Closed-walk bounds for the Kitaev model on a partly bond-decorated hyperhoneycomb lattice, K = (2, 1)

Spins 1/2, with their three Pauli matrices Γ, sit on the infinite hyperhoneycomb lattice with an extra site on each bond of one kind. Its 3D cell has eight sites (A1 to A4, B1 to B4), and B4(0,1,0) is B4 shifted by (0,1,0) cells. Each cell's ten bonds form two symmetry classes:
class 1, K₁ = 2: A1–A3, A2–A4 (original bonds, making dimers)
class 2, K₂ = 1: A1–B1, A1–B4(0,1,0), A2–B1, A2–B4, A3–B2, A3–B3(0,0,1), A4–B2(1,0,−1), A4–B3 (making chains)
A site uses a different Γ for each of its bonds in H = Σ K ΓᵢΓⱼ. Bound the ground-state energy per site, e, without assuming a flux sector.

Bounds are rounded outwards (lower ones down, upper ones up). Gaps come from the printed bounds.

Kitaev's mapping turns H into free Majorana fermions with conserved bond signs uᵢⱼ = −uⱼᵢ = ±1. For the best signs, e = −⟨|ε|⟩/2, averaged over the eigenvalues ε of Mᵢⱼ = iKuᵢⱼ. Row sums show |ε| ≤ 4. The moments μₙ = ⟨εⁿ⟩ count closed walks, and odd loops cancel against their reverses. Let w₁, w₂ be the mean product of iu around these loops, from −1 (π flux) to 1:
w₁: A1–A3–B3(0,0,1)–A4(0,0,1)–B2(1,0,0)–A3(1,0,0)–A1(1,0,0)–B1(1,0,0)–A2(1,0,0)–A4(1,0,0)–B3(1,0,0)–A3(1,0,−1)–B2(1,0,−1)–A4–A2–B1, four 16-site loops a cell
w₂: A1–B1–A2–A4–B2(1,0,−1)–A3(1,0,−1)–B3(1,0,0)–A4(1,0,0)–A2(1,0,0)–B1(1,0,0)–A1(1,0,0)–B4(1,1,0)–A2(1,1,0)–A4(1,1,0)–B3(1,1,0)–A3(1,1,−1)–B2(1,1,−1)–A4(0,1,0)–A2(0,1,0)–B4(0,1,0), two 20-site loops a cell
With ΣK² = 6 at A1 and 2 at B1,
  μ₂ = 4
  μ₄ = 30
  μ₆ = 244
  μ₈ = 2054
  μ₁₀ = 17724
  μ₁₂ = 155964
  μ₁₄ = 1394152
  μ₁₆ = 12621638 + 256w₁
  μ₁₈ = 115459948 + 12672w₁
  μ₂₀ = 1065308820 + 366720w₁ + 160w₂

Cauchy–Schwarz gives e ≥ −√μ₂/2 ≥ −1.0000. An even polynomial that touches t = |ε| from above at 1 and 3 uses more:
  171 + 235t² − 23t⁴ + t⁶ − 384t = (t − 1)²(t − 3)²(19 + 8t + t²) ≥ 0.
Averaging gives 384⟨|ε|⟩ ≤ 665 for any flux. So e ≥ −665/768 > −0.8659.

For a trial sector, take u = 1 along each bond as listed, but −1 on A2–B1 and A4(0,0,1)–B3(0,0,1), repeated by (1,1,−2), (1,0,0) and (0,1,0). Then w₁ = −1 and w₂ = 1, and this sector has μ₄ = 30 and μ₆ = 244. Hölder's inequality gives e ≤ −√(μ₂³/μ₄)/2 ≤ −0.7302, and polynomials under |ε| of degree 8, 12, 16, 20 and 32 give −0.7711, −0.8026, −0.8111, −0.8146 and −0.8210. An uncertified band sum is −0.8246.

Any even polynomial above |ε| on [0, 4] bounds e from below once every loop is given its worst flux. A linear program picks one of each degree, and Sturm's theorem checks it. An entry keeps the bound of an earlier polynomial, of the same or a lower degree, where that is higher. The last two columns describe the uncertified optimum, and like the gap they use the loop relations.
degree | loop types | e ≥ | with loop relations | relative gap to −0.8210 | touches at t | w₁, w₂
2 | 0 | −1.0000 | −1.0000 | 22% | 2.0 | –
4 | 0 | −0.9443 | −0.9443 | 15% | 1.7, 4.0 | –
6 | 0 | −0.8609 | −0.8609 | 4.9% | 0.8, 2.9 | –
8 | 0 | −0.8533 | −0.8533 | 3.9% | 0.7, 2.8, 4.0 | –
10 | 0 | −0.8418 | −0.8418 | 2.5% | 0.6, 2.4, 3.0 | –
12 | 0 | −0.8408 | −0.8408 | 2.4% | 0.6, 2.4, 3.0, 4.0 | –
14 | 0 | −0.8374 | −0.8374 | 2.0% | 0.5, 1.7, 2.6, 3.1 | –
16 | 1 | −0.8364 | −0.8364 | 1.9% | 0.5, 1.5, 2.6, 3.1, 4.0 | −1
18 | 1 | −0.8315 | −0.8315 | 1.3% | 0.4, 1.0, 2.4, 2.8, 3.1 | 0.16
20 | 2 | −0.8310 | −0.8309 | 1.2% | 0.4, 1.0, 2.3, 2.8, 3.1, 4.0 | −0.96, 0.92
The 2 loop relations at degree 20 are the linear inequalities that follow when two loops' signs fix that of a third.

The best lower bound is the table's entry for degree 20 with loop relations, from a separate polynomial that isn't printed. So −0.8309 ≤ e ≤ −0.8210. The 0.0099 between the bounds is too wide for this energy argument to fix the sign of w₁ or w₂.